Ground-state bootstrap of a chain of quartic oscillators

On the whole of ℝ⁴, with ħ = 1, H = ½(p_x² + p_y² + p_z² + p_w²) + V and
  V = 0.5(x² + y² + z² + w²) + 0.25(x⁴ + y⁴ + z⁴ + w⁴) + 0.25(x²y² + y²z² + z²w²).
Bound the ground energy E₀ on both sides.

Bounds, including derived ones, are rounded outwards (lower ones down, upper ones up). Widths and growth factors come from the printed numbers, and keep two significant digits.

Expanded, V = 0.25x⁴ + 0.25x²y² + 0.25y⁴ + 0.25y²z² + 0.25z⁴ + 0.25z²w² + 0.25w⁴ + 0.5x² + 0.5y² + 0.5z² + 0.5w². The ground state is invariant under w → −w, z → −z, y → −y, x → −x and (x, y, z, w) → (w, z, y, x). The partial derivatives of V are
  V_x = x³ + 0.5xy² + x
  V_y = 0.5x²y + y³ + 0.5yz² + y
  V_z = 0.5y²z + z³ + 0.5zw² + z
  V_w = 0.5z²w + w³ + w
Stationarity, ⟨[H, O]⟩ = 0, gives
  O = xp_x: ⟨p_x²⟩ = ⟨x⁴⟩ + 0.5⟨x²y²⟩ + ⟨x²⟩
  O = yp_y: ⟨p_y²⟩ = 0.5⟨x²y²⟩ + ⟨y⁴⟩ + 0.5⟨y²z²⟩ + ⟨y²⟩
So E₀ = ⟨ε⟩, with ε = 0.75x⁴ + 0.75x²y² + 0.75y⁴ + 0.75y²z² + 0.75z⁴ + 0.75z²w² + 0.75w⁴ + x² + y² + z² + w².

Every state has ⟨O†O⟩ ≥ 0, and the ground state also has ⟨O†[H, O]⟩ ≥ 0, as O cannot lower its energy. For O = ∂_x + W, with a polynomial W, these are ⟨P⟩ ≥ 0 and ⟨N⟩ ≥ 0, where
  P = xV_x + W² − W_x, N = ½V_xx − 2WV_x + 0.5|∇W|², and likewise in the other variables.

From below:
  O = ∂_x + 1.3x: P₁ = x⁴ + 0.5x²y² + 2.69x² − 1.3
  O = ∂_y + 1.3y: P₂ = 0.5x²y² + y⁴ + 0.5y²z² + 2.69y² − 1.3
  O = ∂_z + 1.3z: P₃ = 0.5y²z² + z⁴ + 0.5z²w² + 2.69z² − 1.3
  O = ∂_w + 1.3w: P₄ = 0.5z²w² + w⁴ + 2.69w² − 1.3
  ε − 0.5P₁ − 0.5P₂ − 0.5P₃ − 0.5P₄ = 0.25x⁴ + 0.25x²y² + 0.25y⁴ + 0.25y²z² + 0.25z⁴ + 0.25z²w² + 0.25w⁴ − 0.345x² − 0.345y² − 0.345z² − 0.345w² + 2.6
This equals 2.31 + vᵀGv, where the positive pivots of G's Gaussian elimination show that it is a sum of squares:
  v = (w², z², y², x², 1), G = [0.25, 0.125, 0, 0, −0.1725; 0.125, 0.25, 0.125, 0, −0.1725; 0, 0.125, 0.25, 0.125, −0.1725; 0, 0, 0.125, 0.25, −0.1725; −0.1725, −0.1725, −0.1725, −0.1725, 0.29], pivots ≈ 0.25, 0.19, 0.17, 0.16, 0.0043
Hence E₀ ≥ 2.31.

From above:
  O = ∂_x + 1.6x: N₅ = −3.2x⁴ − 1.6x²y² − 1.7x² + 0.25y² + 1.78
  O = ∂_y + 1.7y: N₆ = −1.7x²y² − 3.4y⁴ − 1.7y²z² + 0.25x² − 1.9y² + 0.25z² + 1.945
  O = ∂_z + 1.7z: N₇ = −1.7y²z² − 3.4z⁴ − 1.7z²w² + 0.25y² − 1.9z² + 0.25w² + 1.945
  O = ∂_w + 1.6w: N₈ = −1.6z²w² − 3.2w⁴ + 0.25z² − 1.7w² + 1.78
  −ε − 0.35N₅ − 0.31N₆ − 0.31N₇ − 0.35N₈ = 0.37x⁴ + 0.337x²y² + 0.304y⁴ + 0.304y²z² + 0.304z⁴ + 0.337z²w² + 0.37w⁴ − 0.4825x² − 0.576y² − 0.576z² − 0.4825w² − 2.4519
This equals −2.95 + vᵀGv:
  v = (w², z², y², x², 1), G = [0.37, 0.1685, 0, 0, −0.24125; 0.1685, 0.304, 0.152, 0, −0.288; 0, 0.152, 0.304, 0.1685, −0.288; 0, 0, 0.1685, 0.37, −0.24125; −0.24125, −0.288, −0.288, −0.24125, 0.4981], pivots ≈ 0.37, 0.23, 0.20, 0.23, 0.016
Hence E₀ ≤ 2.95.

Give weight 1 to x, y, z and w and weight 2 to each momentum. Both conditions, for all O up to a total weight, and stationarity, for products of two such O, form a semidefinite program in the moments. Its least and greatest ⟨H⟩ bound E₀, and its duals are checked exactly. The width between the bounds is relative to the zero-point energy, E₀ − min V ≈ 2.57.

constraints | free moments | lower | upper | width | seconds
⟨V⟩ with position moments only | 8 | 0 | none | — | 0.04
weight 2, without ⟨O†[H, O]⟩ ≥ 0 | 8 | 2.32 | none | — | 0.07
weight 2 (19 operators) | 8 | 2.32 | 2.94 | 0.24 | 0.08
weight 3 (55 operators) | 22 | 2.57073 | 2.589 | 0.0071 | 0.3
weight 4 (140 operators) | 51 | 2.5717038 | 2.57184 | 5.3×10⁻⁵ | 1
weight 5 (316 operators) | 109 | 2.57170707 | 2.57170714 | 2.7×10⁻⁸ | 5

Trial states give E₀ ≤ 2.5730 (Hartree product) and E₀ ≤ 2.57170710 (15 oscillator states a variable). The bootstrap's upper bound passes the first at weight 4.

With constraints left out at weight 4, each bound's distance from the opposite end of the best interval, [2.57170707, 2.57170710], grows by the factor in brackets:

restriction | lower | upper
no product of two momenta | 2.571679 (×8.5) | 2.57184 (×1.0)
no O above weight 2 mixes variables | 2.5692 (×760) | 2.5778 (×46)
no O above weight 2 mixes three variables | 2.5717035 (×1.1) | 2.57185 (×1.1)
⟨O†[H, O]⟩ ≥ 0 only to weight 3, stationarity kept | 2.57073 (×300) | 2.589 (×130)
⟨O†O⟩ only to weight 3 | 2.57080 (×270) | 2.5746 (×22)

The same constraints bound other means. The further columns are uncertified.

mean of | certified at weight 4 | a loose optimum at weight 2, without ⟨O†[H, O]⟩ ≥ 0 | Hartree product state
x² | [0.34325, 0.34341] | 0.40 | 0.34
y² | [0.33241, 0.33254] | 0.38 | 0.33
x²y² | [0.11089, 0.11111] | 0.15 | 0.11
y²w² | [0.11413, 0.11434] | 0.15 | 0.11
x⁴ | [0.33388, 0.33416] | 0.16 | 0.33
p_x² | [0.73278, 0.73290] | 0.63 | 0.73

O = x − 0.04x³ − 0.02xy² has zero mean, ⟨O[H, O]⟩ ≤ 0.455 and ⟨O²⟩ ≥ 0.3131, so E₁ − E₀ ≤ 1.454 (diagonalization gives 1.452). The variance of y is at least 0.332, so the dipole sum rule makes its polarizability at least 4 × 0.332² ≥ 0.440. The harmonic approximation min V + ½Σω, with min V ≈ 0 and ω ≈ 1, 1, 1, 1, gives 2, which is provably too low.